Adding strictly correlated electrons to 8 sites of a square lattice

A finite lattice model has any number of electrons, at most two per site. The sites are A (0,0), B (0,1), C (0,2), D (2,0), E (2,1), F (3,1), G (2,2), H (3,2):

  A   D
  B   E F
  C   G H

The softened Coulomb pair energy 200/√(r² + 1) is rounded to w = 141, 115, 89, 82, 67, 63, 60, 53 at squared distances r² = 1, 2, 4, 5, 8, 9, 10, 13. A pair on one site has w = 200. For 0 ≤ x ≤ 1 the mean occupations are ρ = A x, B 0.4, C 0.6, D 0.2, E 0.3, F x, G 0.5, H 0.4. A plan is a mixture of configurations (lists of occupied sites) with these means, and V(x) is the least mean repulsion of any plan.

The pair energies are
    A   B   C   D   E   F   G   H
A 200 141  89  89  82  60  67  53
B     200 141  82  89  63  82  60
C         200  67  82  60  89  63
D             200 141 115  89  82
E                 200 141 141 115
F                     200 115 141
G                         200 141
H                             200

Lower bounds. For a potential u on the sites, let c be the least of repulsion minus summed u over the 6561 configurations. Averaging over a plan gives V(x) ≥ c + Σ u_i ρ_i(x), a line of slope u_A + u_F. Each u below is optimal at the stated x, and a configuration that attains c is in brackets.
1. At x = 0, u = (149, 164, 171, 156, 204, 175, 211, 178) has c = 205 − 498 = −293 (ACH) and Σuρ = 437.3 + 324x, so V ≥ 144.3 + 324x.
2. At x = 1, u = (335, 346, 298, 353, 420, 402, 386, 372) has c = 528 − 1469 = −941 (ABFG) and Σuρ = 855.6 + 737x, so V ≥ −85.4 + 737x.
3. Lines 1 and 2 cross at x ≈ 0.56, where u = (231, 249, 238, 263, 304, 270, 271, 241) has c = 443 − 973 = −530 (ACDH) and Σuρ = 618.1 + 501x, so V ≥ 88.1 + 501x.
4. Lines 1 and 3 cross at x ≈ 0.32, where u = (224, 242, 238, 224, 279, 235, 271, 231) has c = 484 − 972 = −488 (ACEH) and Σuρ = 596 + 459x, so V ≥ 108 + 459x.
5. Lines 2 and 3 cross at x ≈ 0.74, where u = (268, 286, 238, 286, 327, 309, 294, 280) has c = 528 − 1157 = −629 (ABFG) and Σuρ = 671.5 + 577x, so V ≥ 42.5 + 577x.
6. Lines 1 and 4 cross at x ≈ 0.27, where u = (171, 189, 185, 171, 226, 182, 218, 178) has c = 253 − 582 = −329 (ACE) and Σuρ = 468.8 + 353x, so V ≥ 139.8 + 353x.
7. Lines 3 and 4 cross at x ≈ 0.47, where u = (228, 246, 238, 235, 279, 242, 271, 238) has c = 484 − 983 = −499 (ACEH) and Σuρ = 602.6 + 470x, so V ≥ 103.6 + 470x.
8. Lines 2 and 5 cross at x ≈ 0.80, where u = (269, 286, 238, 287, 328, 310, 294, 280) has c = 528 − 1159 = −631 (ABFG) and Σuρ = 672 + 579x, so V ≥ 41 + 579x.
9. Lines 1 and 6 cross at x ≈ 0.16, where u = (160, 178, 174, 167, 215, 178, 211, 178) has c = 205 − 512 = −307 (ACH) and Σuρ = 450.2 + 338x, so V ≥ 143.2 + 338x.
10. Lines 1 and 9 cross at x ≈ 0.08, where u = (152, 170, 174, 159, 207, 178, 211, 178) has c = 205 − 504 = −299 (ACH) and Σuρ = 443 + 330x, so V ≥ 144 + 330x.
11. Lines 6 and 9 cross at x ≈ 0.23, where u = (167, 185, 181, 167, 222, 178, 218, 178) has c = 245 − 566 = −321 (ACG) and Σuρ = 462.8 + 345x, so V ≥ 141.8 + 345x.

Upper bounds. At both ends, and wherever the highest line changes, a plan attains it:
x = 0: 0.4 BG + 0.2 CDH + 0.2 CEH + 0.1 CE + 0.1 CG costs 0.4·82 + 0.2·212 + 0.2·260 + 0.1·82 + 0.1·89 = 144.3.
Lines 1 and 10, x = 0.3/6 = 0.05: 0.4 BG + 0.2 CEH + 0.15 CDH + 0.1 CE + 0.05 ACH + 0.05 CDG + 0.05 CFG costs 0.4·82 + 0.2·260 + 0.15·212 + 0.1·82 + 0.05·205 + 0.05·245 + 0.05·264 = 160.5.
Lines 10 and 9, x = 0.8/8 = 0.1: 0.3 BG + 0.2 CEH + 0.1 ACH + 0.1 BFG + 0.1 CDG + 0.1 CDH + 0.1 CE costs 0.3·82 + 0.2·260 + 0.1·205 + 0.1·260 + 0.1·245 + 0.1·212 + 0.1·82 = 177.
Lines 9 and 11, x = 1.4/7 = 0.2: 0.2 ACH + 0.2 BFG + 0.2 CDG + 0.1 BEH + 0.1 BG + 0.1 CE + 0.1 CEH costs 0.2·205 + 0.2·260 + 0.2·245 + 0.1·264 + 0.1·82 + 0.1·82 + 0.1·260 = 210.8.
Lines 11 and 6, x = 2/8 = 0.25: 0.25 BFG + 0.2 ACH + 0.2 CDG + 0.15 BEH + 0.1 CE + 0.05 ACG + 0.05 CEH costs 0.25·260 + 0.2·205 + 0.2·245 + 0.15·264 + 0.1·82 + 0.05·245 + 0.05·260 = 228.05.
Lines 6 and 4, x = 31.8/106 = 0.3: 0.3 BFG + 0.2 ACH + 0.2 CDG + 0.1 ACE + 0.1 BEH + 0.1 CEH costs 0.3·260 + 0.2·205 + 0.2·245 + 0.1·253 + 0.1·264 + 0.1·260 = 245.7.
Lines 4 and 7, x = 4.4/11 = 0.4: 0.3 BFG + 0.2 ACEH + 0.2 CDG + 0.1 ACF + 0.1 ACH + 0.1 BEH costs 0.3·260 + 0.2·484 + 0.2·245 + 0.1·209 + 0.1·205 + 0.1·264 = 291.6.
Lines 7 and 3, x = 15.5/31 = 0.5: 0.3 ACEH + 0.3 BFG + 0.1 ACF + 0.1 ACFG + 0.1 BDG + 0.1 CDH costs 0.3·484 + 0.3·260 + 0.1·209 + 0.1·480 + 0.1·253 + 0.1·212 = 338.6.
Lines 3 and 5, x = 45.6/76 = 0.6: 0.3 BFG + 0.2 ACDH + 0.2 ACEH + 0.2 ACFG + 0.1 BEF costs 0.3·260 + 0.2·443 + 0.2·484 + 0.2·480 + 0.1·293 = 388.7.
Lines 5 and 8, x = 1.5/2 = 0.75: 0.2 ACEH + 0.2 ACFG + 0.15 ABFG + 0.15 ACFH + 0.15 BDFG + 0.1 BEF + 0.05 ACDH costs 0.2·484 + 0.2·480 + 0.15·528 + 0.15·466 + 0.15·546 + 0.1·293 + 0.05·443 = 475.25.
Lines 8 and 2, x = 126.4/158 = 0.8: 0.2 ABFG + 0.2 ACEH + 0.2 ACFH + 0.2 BDFG + 0.1 ACEF + 0.1 ACFG costs 0.2·528 + 0.2·484 + 0.2·466 + 0.2·546 + 0.1·514 + 0.1·480 = 504.2.
x = 1: 0.4 ABFG + 0.2 ACDFH + 0.2 ACEFH + 0.1 ACEF + 0.1 ACFG costs 0.4·528 + 0.2·819 + 0.2·886 + 0.1·514 + 0.1·480 = 651.6.
Mixing neighbouring plans attains it in between, so V is exact throughout. Its greatest sag below its end-to-end chord is 59.98, and relative to that the largest gap was 70% with 2 lines, 17% with 3 or 4, 5.5% with 5, 1.8% with 6 to 8 and 0.31% with 9 or 10.

At a kink two potentials are optimal, so their difference stops a combination of counts n from fluctuating:
x | slope | in every optimal plan
0.05 | 324 → 330 | 2n(B) + n(ACDEF) = 2
0.1 | 330 → 338 | n(ABDE) = 1
0.2 | 338 → 345 | n(ABCEG) = 2
0.25 | 345 → 353 | n(ABCDEF) = 2
0.3 | 353 → 459 | n(ABCDEFGH) = 3
0.4 | 459 → 470 | 11n(D) + 7n(FH) + 4n(AB) = 11, and also n(ABD) = 1
0.5 | 470 → 501 | 28n(DF) + 25n(E) + 3n(ABH) = 31, and also n(DEF) = 1
0.6 | 501 → 577 | 39n(FH) + 37n(AB) + 23n(DEG) = 99, and also n(AB) = 1
0.75 | 577 → 579 | n(ADEF) = 2
0.8 | 579 → 737 | 46n(EFGH) + 33n(AD) + 30n(BC) = 155, and also n(AD) = 1
For any bias b between 579 and 737, V(x) − bx is least at x = 0.8. Of the slope's overall rise of 413, the kinks where the total number is sharp carry 106 at x = 0.3 (three electrons) and 158 at x = 0.8 (four electrons).